Choosing operators to bound the splitting between two spin states: two C–C σ bonds and one C–H σ bond of housane with its C1–C2 bond stretched to 2.30 Å

Housane (C₅H₈, SMILES C1CC2CC12, with its heavy atoms numbered from the left), with its C1–C2 bond stretched from 1.54 to 2.30 Å. Bond lengths in Å: C2–C3 1.51; C2–H9 1.08. We keep 6 electrons in 6 localized RHF/6-31G orbitals, and freeze the other 32. Filled in the mean field: 1 = σ(C2–C3), 2 = σ(C2–H9), 3 = σ(C1–C2). Empty: 4 = σ*(C1–C2), 5 = σ*(C2–C3), 6 = σ*(C2–H9).

Let a_p and b_p remove an up and a down electron from orbital p, and E_pq = a_p†a_q + b_p†b_q. Then H = Σ h_pq E_pq + ½ Σ (pq|rs) (E_pq E_rs − δ_qr E_ps) is defined by these rounded integrals, with h_pq = h_qp and (pq|rs) = (qp|rs) = (rs|pq). Any others are set to zero. That can drop small repulsion integrals, apart from their mean field, which we add to h. With that and the rounding, this H is only a model of the active space. Energies are in millihartree.
h11 = −2892, h22 = −2835, h33 = −2131, h44 = −1979, h55 = −1948, h66 = −1922, h12 = −141, h13 = −98, h14 = 40, h15 = −271, h16 = −44, h23 = −67, h24 = 40, h25 = −55, h26 = −283, h34 = 443, h35 = −37, h36 = −9, h45 = −28, h46 = −4, h56 = −31
(11|11) = 693, (11|22) = 400, (11|33) = 352, (11|44) = 372, (11|55) = 634, (11|66) = 406, (22|22) = 695, (22|33) = 345, (22|44) = 368, (22|55) = 410, (22|66) = 644, (33|33) = 442, (33|44) = 444, (33|55) = 345, (33|66) = 339, (44|44) = 479, (44|55) = 369, (44|66) = 364, (55|55) = 629, (55|66) = 415, (66|66) = 646
(12|12) = 16, (13|13) = 17, (14|14) = 19, (15|15) = 153, (16|16) = 19, (23|23) = 19, (24|24) = 23, (25|25) = 21, (26|26) = 158, (34|34) = 157, (35|35) = 12, (36|36) = 12, (45|45) = 17, (46|46) = 17, (56|56) = 21
(11|12) = 14, (11|13) = 8, (11|25) = 33, (11|26) = 95, (11|34) = −113, (11|35) = 13, (11|36) = −8, (11|46) = 11, (22|12) = 18, (22|15) = 96, (22|16) = 27, (22|34) = −127, (22|36) = 13, (22|45) = 12, (22|56) = 8, (33|13) = 22, (33|14) = −20, (33|15) = 53, (33|23) = 20, (33|24) = −20, (33|26) = 59, (33|35) = 10, (33|45) = −12, (33|46) = −9, (33|56) = −8, (44|12) = 8, (44|13) = 17, (44|14) = −17, (44|15) = 69, (44|23) = 14, (44|24) = −16, (44|26) = 76, (44|45) = −9, (44|56) = −9, (55|12) = 9, (55|15) = −8, (55|25) = 25, (55|26) = 99, (55|34) = −115, (55|35) = 10, (55|46) = 9, (66|12) = 12, (66|15) = 100, (66|16) = 20, (66|26) = −13, (66|34) = −126, (66|36) = 10, (66|45) = 9
(12|15) = 12, (12|16) = 14, (12|25) = 15, (12|26) = 10, (12|56) = 14, (13|14) = −17, (13|24) = −8, (13|35) = 12, (13|45) = −15, (14|23) = −8, (14|24) = 9, (14|35) = −13, (14|45) = 17, (15|26) = 40, (15|34) = −50, (16|25) = 13, (16|56) = 18, (23|24) = −20, (23|36) = 12, (23|46) = −15, (24|36) = −14, (24|46) = 17, (25|56) = 17, (26|34) = −46, (26|56) = −9, (35|45) = −14, (36|46) = −14

Let E₁ be the lowest energy of this finite-basis H for 6 electrons with total spin 0 (sector 1), and E₂ that for 6 electrons with total spin 1 (sector 2), in the same orbitals. To bound E₂ − E₁ we need both energies from both sides. ⟨H⟩ is linear in the moments γ_pq = ⟨E_pq⟩ and Γ(pq|rs) = ⟨E_pq E_rs⟩ − δ_qr γ_ps, the spin-free one- and two-electron reduced density matrices (RDMs). As H is real, we can take the state to be real, with γ_pq = γ_qp and Γ(pq|rs) = Γ(rs|pq) = Γ(qp|sr). Minimizing ⟨H⟩ over all values of the moments that meet a chosen set of necessary conditions is a semidefinite program, and gives a lower bound (the variational 2-RDM method, or bootstrap).

Our operators are the excitations E_pq, the triplet excitations M_pq = √6 b_p†a_q, the singlet pairs S_pq = b_q a_p + b_p a_q, the triplet pairs T_pq = √6 a_q a_p, the hole pairs S† and T†, and c_p = √2 a_p and c†. The square roots only clear fractions. Averaging a state over all directions of its spin leaves γ and Γ unchanged, so we always do so, for trial states too. Then γ and Γ determine the averages of our operators' products. Normal ordering gives
⟨E_pq†E_rs⟩ = δ_pr γ_qs + Γ(qp|rs)
⟨M_pq†M_rs⟩ = 3δ_pr γ_qs − Γ(qp|rs) − 2Γ(qs|rp)
⟨S_pq†S_rs⟩ = Γ(pr|qs) + Γ(ps|qr)
⟨T_pq†T_rs⟩ = Γ(pr|qs) − Γ(ps|qr)
For holes, add 2δ_pq w_rs + 2δ_rs w_pq − δ_ps w_rq − δ_rq w_ps to each Γ(pq|rs), where w = δ − γ.

The N-representability conditions that we impose are:
- Sum rules, two for the number of electrons and one for the total spin: in sector 1, Σ γ_pp = 6, Σ_r Γ(pq|rr) = 5γ_pq and Σ_r Γ(pr|rq) = −γ_pq, and in sector 2, Σ γ_pp = 6, Σ_r Γ(pq|rr) = 5γ_pq and Σ Γ(pq|qp) = −10.
- Box bounds: 0 ≤ γ_pp ≤ 2, 0 ≤ Γ(pp|qq) ≤ 4, and any other γ is within ±1 and Γ within ±2.
- ⟨A†A⟩ ≥ 0 for each single operator A above.
- The square O†O has ⟨O†O⟩ ≥ 0 for every real combination O of the operators in a chosen basis, so that their moment matrix ⟨A†B⟩ is positive semidefinite. It has a block for each type of operator, and the constant 1 counts as type E. Complete blocks give the P (S, T), Q (S†, T†) and G (E, M) conditions.

This H is small enough to diagonalize, so we do that first. To make a trial state for each sector, we take the main kets of its exact lowest state, and optimize and round their amplitudes. Each trial state, which we don't normalize, gives an upper bound. In its kets, pq creates the singlet pair a_p†b_q† + a_q†b_p†, pp creates a_p†b_p†, and a lone p creates a_p†.
ψ₁ = 200|11 22 33⟩ − 57|11 22 44⟩ − 17|11 33 66⟩ − 16|22 33 55⟩ + 5|11 44 66⟩ + 5|22 44 55⟩ − 4|11 23 46⟩ − 4|13 22 44⟩ − 4|13 22 45⟩ − 2|11 22 45⟩ − 2|11 23 44⟩ − 2|11 33 44⟩ − 2|11 33 55⟩ + 2|12 33 56⟩ + 2|15 22 34⟩ − 2|22 33 44⟩ + 2|33 55 66⟩ + |11 26 34⟩ + |12 33 44⟩ + |13 45 66⟩ − |15 26 33⟩ + |15 26 44⟩ − |22 33 66⟩
Its energy is U₁ ≈ −9682.407, and its correlation energy, counted from its first ket, is 80. The orbitals hold 1.98, 1.98, 1.84, 0.16, 0.02 and 0.02 electrons.

ψ₂ = 100|11 22 3 4⟩ − 10|22 33 1 4⟩ − 9|11 66 3 4⟩ − 8|22 55 3 4⟩ − 5|11 33 2 4⟩ + 3|11 22 3 5⟩ − 3|11 33 2 6⟩ − 3|11 46 2 3⟩ − 3|22 33 1 5⟩ − 3|22 45 1 3⟩ + 2|11 44 2 6⟩ − 2|15 26 3 4⟩ − 2|22 44 1 3⟩ + 2|22 44 1 5⟩ − |11 34 2 6⟩ + |13 22 4 5⟩ − |16 25 3 4⟩ + |55 66 3 4⟩
Its energy is U₂ ≈ −9564.440, and its correlation energy, counted from the determinant of its most occupied natural orbitals, is 31. The orbitals hold 1.97, 1.98, 1.01, 1.00, 0.02 and 0.02 electrons. We also solve each sector with complete blocks beforehand, and use those bounds and the exact energies to decide when to stop.

Each sector's gap is its U minus its lower bound, a gain is a rise of that bound, and the window on E₂ − E₁ is the sum of the two gaps. We use one basis for both sectors. We start with the operators that come nearest to annihilating ψ₁:
Block E: E12, E13, E14, E15, E16, E21, E23, E24, E25, E26, E35, E36, E44, E45, E46, E55, E56, E65, E66
Block M: all but M31, M32, M34, M41, M42, M43, M51, M52, M53, M54, M61, M62, M63 and M64
Block S: all but S11, S12, S13, S14, S22, S23, S24, S33 and S44
Block S†: all but S33†, S35†, S36†, S44†, S45†, S46†, S55†, S56† and S66†
Block T: all but T12, T13, T14, T23 and T24
Block T†: all but T35†, T36†, T45†, T46† and T56†
Block c: c4, c5, c6
Block c†: c1†, c2†, c3†
The bounds are then −12142 and −12125.

At each step we look for single operators or groups of up to three that would rule out either sector's minimizer, and shortlist them by cheap estimates that use the trial states. We try each candidate by solving both sectors again, and keep the one that narrows the window most per operator. Those that we show or work through are picked afterwards: the winner, the best for each sector alone, and a sample that favours the better ones. We give each with the lowest eigenvalue that its block would have at each sector's minimizer. It can gain only where that is negative. Choices are made before rounding, and ties or very near ties are broken arbitrarily. Gains, losses and computed bounds follow from the rounded gaps, so a very small gain or loss shows as zero. Moments, matrix entries, weights and other diagnostics are each rounded from unrounded values, so they can disagree in the last digits, or show as zero when small. Numbers are computed in floating point unless they are called proved. Proved bounds are rounded outwards, and their differences come from the printed numbers. By the minimizer we mean the optimal moments, taken near their analytic centre if they aren't unique.

The dual solution is a certificate: it writes ⟨H⟩ as the bound plus nonnegative terms, such as weighted squares. A term's slack is its value in ψ, so the slacks add up to the gap and show where the bound, or ψ, falls short. In a tight certificate, an operator's square can therefore have a large weight only if the operator nearly annihilates ψ. A certificate's split into squares isn't unique, so squares that we quote in different places can come from different splits.

Step 1. The gaps are 2460 and 2561. We try 24 candidates, and show 9.
Sector 2. Slack in each block or other part of the certificate, leaving out any that rounds to zero: box bounds 2481, E 20, M 41, S 4, S† 8, T 2, T† 5.
The minimizer in sector 1 has Γ(15|43) = 2 (−0.03 in ψ₁; coefficient −100 in ⟨H⟩, counting every term with this moment), Γ(15|26) = −2 (−0.04 in ψ₁; coefficient 80 in ⟨H⟩), Γ(26|34) = 2 (0.06 in ψ₁; coefficient −92 in ⟨H⟩), γ22 = 2, γ44 = 0, γ55 = 0, Γ(15|51) = 0, Γ(26|62) = 0 and Γ(34|43) = 0. For O = E15 − E34 + 0.7 E62,
⟨O†O⟩ = [γ55 + Γ(15|51)] + [γ44 + Γ(34|43)] + 0.49[γ22 + Γ(26|62)] − 2Γ(15|43) + 1.4Γ(15|26) − 1.4Γ(26|34) = 0.00 + 0.00 + 0.98 − 4.00 − 2.80 − 2.80 = −8.62, against 1.1 in ψ₁.
add | eigenvalue in sector 1 | in sector 2 | gain in sector 1 | in sector 2
E34, E43 | −4.7 | −5.1 | 1008 | 1036
E34, E62 | −4.7 | −4.7 | 993 | 943
E43 | −2.3 | −2.8 | 365 | 341
E51 | −2.2 | −2.2 | 432 | 357
M31 | −8.5 | −7.7 | 254 | 231
M41 | −7.8 | −8.5 | 260 | 205
M51 | −6.5 | −6.3 | 363 | 279
M53 | −7.8 | −8.3 | 215 | 162
S35† | −4.0 | −3.7 | 120 | 120
We keep E34 and E43. The new certificate in sector 2 has E43 in the square of E34 + 0.83 E43 − 0.64 E15 − 0.59 E26 + …, with weight 95, and its cross terms with E43 supply all of the coefficient 157 of Γ(34|34) in ⟨H⟩.

Step 2. The gaps are 1452 and 1525. We try 23 candidates, and show 5.
The minimizer in sector 2 has Γ(15|26) = −2 (−0.06 in ψ₂; coefficient 80 in ⟨H⟩), Γ(26|26) = −2 (−0.18 in ψ₂; coefficient 158 in ⟨H⟩), γ22 = 1.73, γ55 = 0.20, γ66 = 0.25, Γ(15|51) = 0.00, Γ(15|62) = 0.06 and Γ(26|62) = 0.00. For O = E62 + 0.9 E15 + 0.9 E26,
⟨O†O⟩ = [γ22 + Γ(26|62)] + 0.81[γ55 + Γ(15|51)] + 0.81[γ66 + Γ(26|62)] + 1.8Γ(15|26) + 1.8Γ(26|26) + 1.62Γ(15|62) = 1.73 + 0.16 + 0.20 − 3.60 − 3.60 + 0.10 = −5.01, against 1.6 in ψ₂.
add | eigenvalue 1 | eigenvalue 2 | gain 1 | gain 2
E51 | −2.2 | −2.1 | 427 | 375
E62 | −2.3 | −2.3 | 436 | 379
S11, S44 | −9.2 | −9.4 | 413 | 400
S22 | −4.6 | −4.9 | 324 | 308
S33† | −5.7 | −5.9 | 75 | 109
We keep E62, which moves an electron from σ(C2–H9) to σ*(C2–H9). The new certificate in sector 1 has E62 in the square of E26 + 0.51 E15 + 0.28 E62 − 0.21 E34 + …, with weight 283, and its cross terms with E62 supply all of the coefficient 158 of Γ(26|26) in ⟨H⟩.

Step 3. The gaps are 1016 and 1146. We try 24 candidates, and show 7.
Sector 2. Slack by part: box bounds 947, E 88, M 53, S 5, S† 7, T 1, T† 45.
Sector 2. Terms with most slack, taking at most one from each block: 153(2 + Γ(15|15)) has 282; 30(2 − Γ(13|45)) has 59; 30(2 − Γ(23|46)) has 59.
The minimizer in sector 2 has Γ(23|46) = 2 (0.03 in ψ₂; coefficient −30 in ⟨H⟩), γ22 = 1.70, γ66 = 0.29, Γ(23|32) = −1.42 and Γ(46|64) = −0.28. For O = E46 − 0.9 E32,
⟨O†O⟩ = [γ66 + Γ(46|64)] + 0.81[γ22 + Γ(23|32)] − 1.8Γ(23|46) = 0.01 + 0.23 − 3.60 = −3.36, against 0.75 in ψ₂.
add | eigenvalue 1 | eigenvalue 2 | gain 1 | gain 2
E31 | −2.7 | −2.7 | 93 | 96
E32 | −2.7 | −2.7 | 97 | 105
E51 | −1.2 | −1.2 | 269 | 241
M34 | −5.4 | −5.2 | 121 | 135
M51 | −4.8 | −4.7 | 293 | 268
S33† | −5.7 | −5.9 | 76 | 108
S55† | −4.0 | −4.3 | 305 | 295
We keep S55†, which puts a singlet pair into σ*(C2–C3). The new certificate in sector 1 has S55† in the square of S11† + 0.22 S55† + 0.14 S22† − 0.07 S34† + …, with weight 172, and its cross terms with S55† supply all of the coefficient 153 of Γ(15|15) in ⟨H⟩.

Step 4. The gaps are 711 and 851. We try 22 candidates, and show 10.
Sector 1. Terms with most slack: 30(2 − Γ(23|46)) has 59; 30(2 − Γ(13|45)) has 59.
Sector 1. The off-diagonal moments that lower the minimizer's energy most, relative to ψ₁, are γ34 = −0.28 (0.00 in ψ₁; coefficient 886 in ⟨H⟩), Γ(23|46) = 2 (0.03 in ψ₁; coefficient −30 in ⟨H⟩) and Γ(13|45) = 2 (0.03 in ψ₁; coefficient −30 in ⟨H⟩).
Sector 2. Slack by part: box bounds 623, E 95, M 49, S 4, S† 39, T 2, T† 39.
Sector 2. Terms with most slack: 30(2 − Γ(13|45)) has 59; 30(2 − Γ(23|46)) has 59.
The minimizer in sector 2 has Γ(35|35) = −2 (0.00 in ψ₂; coefficient 12 in ⟨H⟩), Γ(33|33) = 0.92 and Γ(55|55) = 0.00. For O = S55 + 0.8 S33,
⟨O†O⟩ = 2Γ(55|55) + 1.28Γ(33|33) + 3.2Γ(35|35) = 0.00 + 1.18 − 6.40 = −5.22, against 0.06 in ψ₂.
add | eigenvalue 1 | eigenvalue 2 | gain 1 | gain 2
E32 | −2.7 | −2.7 | 96 | 104
E42 | −2.7 | −2.9 | 128 | 134
E61 | −2.0 | −2.1 | 84 | 82
M31 | −5.9 | −5.4 | 84 | 71
M41 | −6.6 | −7.0 | 114 | 108
M54 | −6.0 | −5.5 | 75 | 59
S33 | −4.3 | −5.2 | 45 | 53
S33† | −6.7 | −7.0 | 101 | 137
S33†, S44†, S66† | −12 | −13 | 359 | 455
S44† | −6.4 | −7.1 | 132 | 145
We keep S44†, which puts a singlet pair into σ*(C1–C2).

Step 5. The gaps are 579 and 706. We try 21 candidates, and show 6.
Sector 1. Slack by part: box bounds 470, single operators 9, E 45, M 7, S 3, S† 42, T 1, T† 2.
The minimizer in sector 2 has Γ(13|45) = 2 (0.03 in ψ₂; coefficient −30 in ⟨H⟩), γ33 = 1.47, γ44 = 0.54, Γ(13|31) = −1.31 and Γ(45|54) = −0.20. For O = E13 − E54,
⟨O†O⟩ = [γ33 + Γ(13|31)] + [γ44 + Γ(45|54)] − 2Γ(13|45) = 0.16 + 0.34 − 4.00 = −3.50, against 0.95 in ψ₂.
add | eigenvalue 1 | eigenvalue 2 | gain 1 | gain 2
E32 | −2.7 | −2.7 | 98 | 104
E54 | −2.5 | −2.1 | 76 | 64
M43 | −3.8 | −4.2 | 94 | 107
S33 | −4.2 | −4.9 | 46 | 64
S33† | −7.0 | −7.1 | 131 | 194
S35† | −1.8 | −1.6 | 55 | 52
We keep S33†, which puts a singlet pair into σ(C1–C2).

Step 6. The gaps are 448 and 512. We try 17 candidates, and show 6.
Sector 1. Terms with most slack: 30(2 − Γ(23|46)) has 59; 30(2 − Γ(13|45)) has 59; 28(2 − Γ(24|36)) has 55.
The minimizer in sector 1 has Γ(23|46) = 2 (0.03 in ψ₁; coefficient −30 in ⟨H⟩), Γ(22|44) = 0.29, Γ(24|42) = −0.14, Γ(26|43) = −0.02, Γ(33|66) = 0.05 and Γ(36|63) = −0.02. For O = S24 − S36,
⟨O†O⟩ = [Γ(22|44) + Γ(24|42)] + [Γ(33|66) + Γ(36|63)] − 2[Γ(23|46) + Γ(26|43)] = 0.15 + 0.03 − 3.96 = −3.78, against 0.15 in ψ₁.
add | eigenvalue 1 | eigenvalue 2 | gain 1 | gain 2
M34 | −5.3 | −4.8 | 115 | 123
M43 | −3.7 | −4.3 | 95 | 102
M54 | −5.5 | −2.5 | 62 | 50
S24 | −1.9 | −1.7 | 57 | 54
S44 | −5.3 | −4.4 | 48 | 64
S36† | −1.9 | −1.6 | 57 | 53
We keep M34, which moves an electron from σ*(C1–C2) to σ(C1–C2) and flips its spin.

Step 7. The gaps are 333 and 389. We try 19 candidates, and show 6.
The minimizer in sector 2 has Γ(36|36) = −2 (0.00 in ψ₂; coefficient 12 in ⟨H⟩), γ33 = 1.26, γ66 = 0.16 and Γ(36|63) = −0.16. For O = E36 + 0.8 E63,
⟨O†O⟩ = [γ66 + Γ(36|63)] + 0.64[γ33 + Γ(36|63)] + 1.6Γ(36|36) = 0.00 + 0.70 − 3.20 = −2.50, against 0.65 in ψ₂.
add | eigenvalue 1 | eigenvalue 2 | gain 1 | gain 2
E63 | −2.1 | −2.3 | 71 | 77
E64 | −1.9 | −1.7 | 34 | 36
M51 | −3.6 | −3.1 | 81 | 64
M54 | −5.1 | −1.9 | 15 | 6
M62 | −3.3 | −3.2 | 83 | 70
S66† | −5.1 | −5.4 | 96 | 116
We keep S66†, which puts a singlet pair into σ*(C2–H9). The new certificate in sector 2 has S66† in the square of S22† + 0.25 S66† + 0.2 S11† + 0.18 S44† + …, with weight 97, and its cross terms with S66† supply all of the coefficient 19 of Γ(16|16) in ⟨H⟩.

Step 8. The gaps are 237.4 and 272.8. We try 18 candidates, and show 8.
Sector 1. Slack by part: box bounds 159, E 24, M 8, S 2, S† 42, T 1, T† 1.
The minimizer in sector 1 has Γ(14|35) = 2 (0.02 in ψ₁; coefficient −26 in ⟨H⟩) and Γ(16|25) = −2 (−0.01 in ψ₁; coefficient 26 in ⟨H⟩). For A = M15, B = M43, C = M62 and D = M51,
⟨A†A⟩ = 3γ55 − 2Γ(11|55) − Γ(15|51) = 0.18
⟨A†B⟩ = −2Γ(14|35) − Γ(15|34) = −4.25, ⟨B†B⟩ = 3γ33 − 2Γ(33|44) − Γ(34|43) = 5.49
⟨A†C⟩ = −Γ(15|26) − 2Γ(16|25) = 4.23, ⟨B†C⟩ = −2Γ(23|46) − Γ(26|43) = −0.13, ⟨C†C⟩ = 3γ22 − 2Γ(22|66) − Γ(26|62) = 5.89
⟨A†D⟩ = −3Γ(15|15) = 1.02, ⟨B†D⟩ = −2Γ(13|45) − Γ(15|43) = −0.23, ⟨C†D⟩ = −2Γ(12|65) − Γ(15|62) = 0.04, ⟨D†D⟩ = 3γ11 − 2Γ(11|55) − Γ(15|51) = 5.81
So O = A + 0.5B − 0.4C − 0.1D has ⟨O†O⟩ = −5.2, against 2.2 in ψ₁.
add | eigenvalue 1 | eigenvalue 2 | gain 1 | gain 2
E41 | −1.3 | −1.6 | 48.7 | 51.2
E42 | −1.3 | −1.5 | 51.5 | 54.1
E63 | −1.3 | −1.6 | 52.7 | 52.2
M43 | −3.7 | −4.4 | 94.0 | 103.6
M43, M51, M62 | −6.6 | −6.7 | 161.8 | 164.4
M51, M62 | −5.0 | −4.9 | 132.6 | 112.2
S45† | −1.5 | −1.7 | 53.8 | 53.0
S56† | −1.5 | −1.6 | 54.0 | 56.7
We keep M43, which moves an electron from σ(C1–C2) to σ*(C1–C2) and flips its spin.

Step 9. The gaps are 143.4 and 169.2. We try 21 candidates, and show 7.
The minimizer in sector 2 has Γ(16|25) = −2 (0.00 in ψ₂; coefficient 26 in ⟨H⟩), γ11 = 1.87, γ66 = 0.11, Γ(11|55) = 0.00, Γ(15|26) = −0.38, Γ(15|51) = 0.00, Γ(22|66) = 0.00 and Γ(26|62) = 0.00. For O = M26 − 0.6 M51,
⟨O†O⟩ = [3γ66 − 2Γ(22|66) − Γ(26|62)] + 0.36[3γ11 − 2Γ(11|55) − Γ(15|51)] + 1.2[Γ(15|26) + 2Γ(16|25)] = 0.33 + 2.02 − 5.26 = −2.91, against 2.1 in ψ₂.
add | eigenvalue 1 | eigenvalue 2 | gain 1 | gain 2
E22 | −0.00091 | −0.13 | 0.1 | 7.5
E22, E33, E51 | −0.15 | −0.45 | 31.5 | 55.4
E33 | −0.0077 | −0.24 | 1.1 | 14.9
E61 | −1.3 | −1.3 | 48.2 | 48.0
M51 | −2.4 | −2.4 | 60.1 | 57.7
M52 | −0.93 | −1.0 | 43.8 | 38.4
M61 | −0.94 | −1.1 | 44.6 | 39.2
We keep M51, which moves an electron from σ(C2–C3) to σ*(C2–C3) and flips its spin. To see why M15 and M51 go together, note that M15|22 33 55⟩ = −M51|11 22 33⟩. These kets have amplitudes −16 and 200 in ψ₁, so they cancel in M15 − 0.08 M51. Its square averages to 0.0031 in ψ₁, against 0.042 for M15 alone. The new certificate in sector 1 has M51 in the square of M15 + 0.69 M26 + 0.23 M22 − 0.19 M51 + …, with weight 50, and its cross terms with M51 supply all of the coefficient 26 of Γ(16|25) in ⟨H⟩.

Step 10. The gaps are 83.3 and 111.5. We try 23 candidates, and show 6.
Sector 1. Slack by part: E 21, M 16, S 3, S† 41, T 1, T† 1.
Sector 2. Slack by part: E 44, M 29, S 4, S† 32, T 1, T† 2.
Sector 2. Terms with most slack: the square of S11† + 0.86 S22† + 0.48 S15† + 0.37 S44† + … with weight 44 has 21; the square of M15 + 0.83 M26 + 0.32 M22 − 0.29 M44 + … with weight 37 has 21.
The minimizer in sector 1 has Γ(46|46) = −1.28 (0.00 in ψ₁; coefficient 17 in ⟨H⟩), Γ(44|44) = 0.07 and Γ(66|66) = 0.00. For O = S44 + S66,
⟨O†O⟩ = 2Γ(44|44) + 2Γ(66|66) + 4Γ(46|46) = 0.14 + 0.00 − 5.12 = −4.98, against 0.34 in ψ₁.
add | eigenvalue 1 | eigenvalue 2 | gain 1 | gain 2
E11, E33 | −0.10 | −0.36 | 11.1 | 39.0
E22 | −0.0013 | −0.14 | 0.1 | 8.9
M54 | −3.6 | −1.0 | 7.2 | 3.8
S22 | −0.086 | −0.16 | 5.1 | 8.6
S44 | −3.5 | −1.7 | 25.3 | 25.7
S46† | −0.12 | −0.20 | 5.9 | 2.2
We keep S44, which takes a singlet pair from σ*(C1–C2).

Step 11. The gaps are 58.0 and 85.8. We try 23 candidates, and show 5.
The minimizer in sector 2 has γ55 = 0.12 (0.02 in ψ₂) and γ13 = 0.22 (0.10 in ψ₂; coefficient −196 in ⟨H⟩). For A = T15† and B = T35†,
⟨A†A⟩ = 6 − 3γ11 − 3γ55 + Γ(11|55) − Γ(15|51) = 0.01
⟨A†B⟩ = −3γ13 + Γ(13|55) − Γ(15|53) = −0.62, ⟨B†B⟩ = 6 − 3γ33 − 3γ55 + Γ(33|55) − Γ(35|53) = 2.33
So O = A + 0.3B has ⟨O†O⟩ = −0.15, against 0.13 in ψ₂.
add | eigenvalue 1 | eigenvalue 2 | gain 1 | gain 2
E11 | −0.011 | −0.14 | 1.1 | 4.9
E51 | −0.092 | −0.14 | 14.8 | 16.1
M63 | −0.079 | −0.034 | 1.9 | 0.2
S11 | −0.12 | −0.18 | 7.4 | 10.3
T35† | −0.067 | −0.18 | 2.1 | 8.2
We keep E51, which moves an electron from σ(C2–C3) to σ*(C2–C3).

Step 12. The gaps are 43.2 and 69.7. We try 20 candidates, and show 6.
Sector 2. Terms with most slack: the square of M15 + 0.86 M26 + 0.48 M22 − 0.42 M13 + … with weight 37 has 17; the square of S22† + 0.34 S11† + 0.23 S66† + 0.2 S33† + … with weight 106 has 10.
The minimizer in sector 2 has Γ(26|26) = −0.41 (−0.18 in ψ₂; coefficient 158 in ⟨H⟩), Γ(22|22) = 1.87 and Γ(66|66) = 0.00. For O = S66 + 0.2 S22,
⟨O†O⟩ = 2Γ(66|66) + 0.08Γ(22|22) + 0.8Γ(26|26) = 0.000 + 0.150 − 0.328 = −0.178, against 0.049 in ψ₂.
add | eigenvalue 1 | eigenvalue 2 | gain 1 | gain 2
E11 | −0.011 | −0.12 | 0.8 | 4.0
E22 | −0.0074 | −0.10 | 0.5 | 2.9
M42 | −0.095 | −0.065 | 1.2 | 0.5
M62 | −0.24 | −0.23 | 7.9 | 4.6
S22 | −0.10 | −0.18 | 6.1 | 11.3
S33 | −0.19 | −0.22 | 8.9 | 9.8
We keep S33, which takes a singlet pair from σ(C1–C2). The new certificate in sector 2 has S33 in the square of S44 + 0.83 S34 + 0.27 S33 + 0.13 S55 + …, with weight 57, and its cross terms with S33 supply 61 of the coefficient 157 of Γ(34|34) in ⟨H⟩.

Step 13. The gaps are 34.3 and 59.9. We try 27 candidates, and show 7.
The minimizer in sector 2 has Γ(26|26) = −0.38 (−0.18 in ψ₂; coefficient 158 in ⟨H⟩), Γ(22|22) = 1.90 and Γ(66|66) = 0.00. For O = S66 + 0.2 S22,
⟨O†O⟩ = 2Γ(66|66) + 0.08Γ(22|22) + 0.8Γ(26|26) = 0.000 + 0.152 − 0.304 = −0.152, against 0.049 in ψ₂.
add | eigenvalue 1 | eigenvalue 2 | gain 1 | gain 2
1 | −0.0036 | −0.052 | 0.4 | 1.8
E11 | −0.0045 | −0.064 | 0.4 | 1.8
E22 | −0.0030 | −0.049 | 0.3 | 1.3
M62 | −0.20 | −0.18 | 6.8 | 5.2
S22 | −0.087 | −0.15 | 5.2 | 8.8
S35† | −0.040 | −0.094 | 1.0 | 8.0
S45† | −0.055 | −0.057 | 1.8 | 1.9
We keep S22, which takes a singlet pair from σ(C2–H9). Note that S66|11 66 3 4⟩ = S22|11 22 3 4⟩. These kets have amplitudes −9 and 100 in ψ₂, so they cancel in S66 + 0.09 S22. Its square averages to 0.00049 in ψ₂, against 0.032 for S66 alone. The new certificate in sector 2 has S22 in the square of S66 − 0.37 S26 + 0.16 S22 + 0.16 S55 + …, with weight 80, and its cross terms with S22 supply 52 of the coefficient 158 of Γ(26|26) in ⟨H⟩.

Step 14. The gaps are 29.05 and 51.1. We try 23 candidates, and show 10.
Sector 1. Terms with most slack: the square of M26 + 0.98 M15 + 0.52 M33 + 0.48 M44 + … with weight 44 has 10; the square of E15 + 0.94 E26 − 0.27 E34 − 0.23 E43 + … with weight 153 has 3.8.
The minimizer in sector 2 has Γ(15|15) = −0.31 (−0.16 in ψ₂; coefficient 153 in ⟨H⟩), Γ(11|11) = 1.90 and Γ(55|55) = 0.001. For O = S55 + 0.2 S11,
⟨O†O⟩ = 2Γ(55|55) + 0.08Γ(11|11) + 0.8Γ(15|15) = 0.002 + 0.152 − 0.248 = −0.094, against 0.057 in ψ₂.
add | eigenvalue 1 | eigenvalue 2 | gain 1 | gain 2
E11, E31, E33 | −0.071 | −0.18 | 5.40 | 18.2
E33 | −0.0042 | −0.11 | 0.36 | 3.4
E63 | −0.033 | −0.081 | 0.62 | 1.0
M41 | −0.085 | −0.020 | 1.35 | 0.2
M42 | −0.068 | −0.024 | 0.60 | 0.2
M62 | −0.15 | −0.11 | 5.11 | 3.4
S11 | −0.055 | −0.10 | 2.93 | 5.3
S23 | −0.087 | −0.11 | 1.89 | 1.1
S35† | −0.049 | −0.085 | 0.83 | 8.0
T36† | −0.063 | −0.088 | 1.28 | 2.9
We keep S35†, which puts a singlet pair into σ(C1–C2) and σ*(C2–C3). Note that S15†|22 33 1 4⟩ = S35†|11 22 3 4⟩. These kets have amplitudes −10 and 100 in ψ₂, so they cancel in S15† + 0.1 S35†. Its square averages to 0.0026 in ψ₂, against 0.012 for S15† alone. The new certificate in sector 2 has S35† in the square of S15† + 0.27 S25† + 0.21 S26† + 0.17 S35† + …, with weight 202, and its cross terms with S35† supply −70 of the coefficient −196 of γ13 in ⟨H⟩.

Step 15. The gaps are 28.22 and 43.1. We try 22 candidates, and show 7.
Sector 2. Slack by part: E 13.1, M 14.5, S 5.9, S† 8.0, T 0.9, T† 0.7.
Sector 2. Terms with most slack: the square of M15 + 0.85 M26 − 0.31 M23 − 0.24 M13 + … with weight 51 has 13; the square of E26 + 0.99 E15 − 0.43 E34 − 0.42 E43 + … with weight 77 has 5; the square of S11† + 0.95 S15† + 0.61 S22† + 0.28 S25† + … with weight 57 has 3.3.
The minimizer in sector 2 has Γ(23|32) = −1.09 (−1.00 in ψ₂; coefficient 19 in ⟨H⟩). For A = E23, B = E15, C = E51 and D = E22,
⟨A†A⟩ = γ33 + Γ(23|32) = 0.0195
⟨A†B⟩ = Γ(15|32) = −0.0042, ⟨B†B⟩ = γ55 + Γ(15|51) = 0.073
⟨A†C⟩ = Γ(15|23) = −0.063, ⟨B†C⟩ = Γ(15|15) = −0.273, ⟨C†C⟩ = γ11 + Γ(15|51) = 1.94
⟨A†D⟩ = γ23 + Γ(22|23) = 0.257, ⟨B†D⟩ = Γ(15|22) = 0.031, ⟨C†D⟩ = Γ(15|22) = 0.03, ⟨D†D⟩ = γ22 + Γ(22|22) = 3.84
So O = A + 0.4B + 0.1C − 0.07D has ⟨O†O⟩ = −0.0065, against 0.029 in ψ₂.
add | eigenvalue 1 | eigenvalue 2 | gain 1 | gain 2
E22 | −0.0017 | −0.047 | 0.10 | 1.1
E64 | −0.077 | −0.046 | 3.48 | 1.5
M62 | −0.15 | −0.10 | 5.25 | 2.9
S11 | −0.050 | −0.079 | 2.86 | 4.4
S24 | −0.076 | −0.067 | 0.66 | 1.9
S46† | −0.083 | −0.10 | 2.30 | 2.3
T14 | −0.025 | −0.020 | 0.46 | 0.8
We keep M62, which moves an electron from σ(C2–H9) to σ*(C2–H9) and flips its spin. Note that M26|11 33 66⟩ = −M62|11 22 33⟩. These kets have amplitudes −17 and 200 in ψ₁, so they cancel in M26 − 0.085 M62. Its square averages to 0.0031 in ψ₁, against 0.046 for M26 alone. The new certificate in sector 1 has M62 in the square of M26 + 0.49 M15 + 0.22 M33 − 0.12 M62 + …, with weight 52, and its cross terms with M62 supply 38 of the coefficient 158 of Γ(26|26) in ⟨H⟩.

Step 16. The gaps are 22.97 and 40.2. We try 24 candidates, and show 7.
Sector 2. Off the diagonal, the energy is lowered most by γ15 = 0.03 (−0.02 in ψ₂; coefficient −542 in ⟨H⟩), Γ(15|15) = −0.29 (−0.16 in ψ₂; coefficient 153 in ⟨H⟩) and Γ(26|26) = −0.27 (−0.18 in ψ₂; coefficient 158 in ⟨H⟩).
The minimizer in sector 2 has Γ(15|15) = −0.29 (−0.16 in ψ₂; coefficient 153 in ⟨H⟩), Γ(11|11) = 1.90 and Γ(55|55) = 0.001. For O = S55 + 0.2 S11,
⟨O†O⟩ = 2Γ(55|55) + 0.08Γ(11|11) + 0.8Γ(15|15) = 0.002 + 0.152 − 0.232 = −0.078, against 0.057 in ψ₂.
add | eigenvalue 1 | eigenvalue 2 | gain 1 | gain 2
E11, E31, E33 | −0.052 | −0.15 | 5.66 | 12.5
E32 | −0.062 | −0.085 | 2.62 | 3.1
E64 | −0.12 | −0.072 | 2.74 | 2.0
M54 | −0.10 | −0.040 | 0.30 | 0.3
S11 | −0.054 | −0.091 | 3.11 | 5.3
S45† | −0.048 | −0.055 | 1.28 | 1.6
T24 | −0.14 | −0.0018 | 0.36 | 0.1
We keep S11, which takes a singlet pair from σ(C2–C3). Note that S55|22 55 3 4⟩ = S11|11 22 3 4⟩. These kets have amplitudes −8 and 100 in ψ₂, so they cancel in S55 + 0.08 S11. Its square averages to 0.00018 in ψ₂, against 0.025 for S55 alone. The new certificate in sector 2 has S11 in the square of S55 − 0.42 S15 + 0.24 S66 + 0.13 S11 + …, with weight 69, and its cross terms with S11 supply 35 of the coefficient 153 of Γ(15|15) in ⟨H⟩.

Step 17. The gaps are 19.86 and 34.9. We try 25 candidates, and show 9.
Sector 1. Slack by part: E 5.7, M 6.2, S 1.7, S† 4.0, T 1.0, T† 1.3.
Sector 1. Terms with most slack: the square of M26 + 0.77 M15 + 0.22 M11 + 0.21 M33 + … with weight 52 has 3.7; the square of E15 + 0.96 E26 − 0.22 E43 − 0.22 E34 + … with weight 161 has 3.5; the square of S12† + 0.72 S15† + 0.68 S26† − 0.52 S13† + … with weight 38 has 1.8.
Sector 1. Off the diagonal, the energy is lowered most by Γ(26|34) = 0.14 (0.06 in ψ₁; coefficient −92 in ⟨H⟩), Γ(15|34) = 0.15 (0.08 in ψ₁; coefficient −100 in ⟨H⟩), Γ(15|15) = −0.20 (−0.16 in ψ₁; coefficient 153 in ⟨H⟩) and Γ(26|26) = −0.20 (−0.17 in ψ₁; coefficient 158 in ⟨H⟩).
The minimizer in sector 1 has Γ(25|46) = 0.08 (0.00 in ψ₁; coefficient 0 in ⟨H⟩) and Γ(23|46) = 0.12 (0.03 in ψ₁; coefficient −30 in ⟨H⟩). For A = E23, B = E25 and C = E64,
⟨A†A⟩ = γ33 + Γ(23|32) = 0.02
⟨A†B⟩ = γ35 + Γ(23|52) = 0.00, ⟨B†B⟩ = γ55 + Γ(25|52) = 0.00
⟨A†C⟩ = Γ(23|46) = 0.12, ⟨B†C⟩ = Γ(25|46) = 0.08, ⟨C†C⟩ = γ44 + Γ(46|64) = 0.17
So O = A + B − 0.8C has ⟨O†O⟩ = −0.19, against 0.069 in ψ₁.
add | eigenvalue 1 | eigenvalue 2 | gain 1 | gain 2
E22, E32, E33 | −0.055 | −0.13 | 5.29 | 11.3
E31 | −0.050 | −0.052 | 1.72 | 2.3
E32 | −0.054 | −0.074 | 2.00 | 2.7
E64 | −0.088 | −0.058 | 2.26 | 1.8
M31 | −0.021 | −0.10 | 0.30 | 1.2
M42 | −0.063 | −0.015 | 0.65 | 0.2
S24 | −0.027 | −0.073 | 0.33 | 2.0
S36† | −0.025 | −0.077 | 0.63 | 3.6
T24 | −0.089 | −0.0015 | 0.23 | 0.0
We keep E22, E32 and E33. The sum E22 + E66 counts the electrons in σ(C2–H9) and σ*(C2–H9) together, and that number fluctuates much less than its parts: its variance is 0.0024 in ψ₂, against 0.037 for E22 alone. The new certificate in sector 2 has E22 in the square of E33 − 0.97 E22 − 0.93 E26 − 0.9 E66 + …, with weight 39.

With 20 operators added, the gaps are 14.57 and 23.63. We stop here to keep the program small. Complete blocks would leave 5.80 and 9.96. This is what each of the earlier choices is now worth:
operators | loss in sector 1 if removed | in sector 2
E34, E43 | 393 | 490
E62 | 11.87 | 11.7
S55† | 4.16 | 7.8
S44† | 38.9 | 39.7
S33† | 13.78 | 8.9
M34 | 1.81 | 2.79
S66† | 3.29 | 4.95
M43 | 29.5 | 61.0
M51 | 5.00 | 3.77
S44 | 21.0 | 9.5
E51 | 12.17 | 12.5
S33 | 2.30 | 2.12
S22 | 2.02 | 2.06
S35† | 0.62 | 4.04
M62 | 4.48 | 5.10
S11 | 2.75 | 4.64

The sum-of-squares certificate for the conditions that we chose, rounded to rational numbers and verified in exact arithmetic, proves E₁ ≥ −9696.98. These are some of its main squares:
weight | operator | slack
266 | E26 + 0.25 E15 − 0.17 E34 − 0.11 E43 + … | 1.0
240 | E15 + 0.13 E14 − 0.11 E43 + 0.1 E51 + … | 1.1
61 | E34 + 0.33 E14 + 0.3 E36 + 0.27 E43 + … | 0.4
43 | M34 − 0.29 M43 − 0.29 M44 − 0.24 M33 + … | 1.1
Since E26 takes an electron from the nearly empty σ*(C2–H9), it nearly annihilates ψ₁, and its square averages to only 0.017 there.

The sum-of-squares certificate for the conditions that we chose, rounded to rational numbers and verified in exact arithmetic, proves E₂ ≥ −9588.08. These are some of its main squares:
weight | operator | slack
256 | S15† + 0.16 S26† + 0.11 S35† + 0.09 S12† + … | 0.7
152 | E26 + 0.5 E15 − 0.24 E33 + 0.24 E66 + … | 2.0
108 | S11† + 0.19 S22† + 0.11 S55† + 0.08 S25† + … | 0.7
82 | M26 + 0.44 M15 + 0.19 M22 − 0.15 M23 + … | 3.6

With the trial states, we have proved −9696.98 ≤ E₁ ≤ −9682.40 and −9588.08 ≤ E₂ ≤ −9564.44, and so 94.32 ≤ E₂ − E₁ ≤ 132.54. In particular, sector 1 is the lower. This holds for this rounded H, and is not a bound for the real molecule. Our earlier diagonalization gave E₂ − E₁ ≈ 117.45.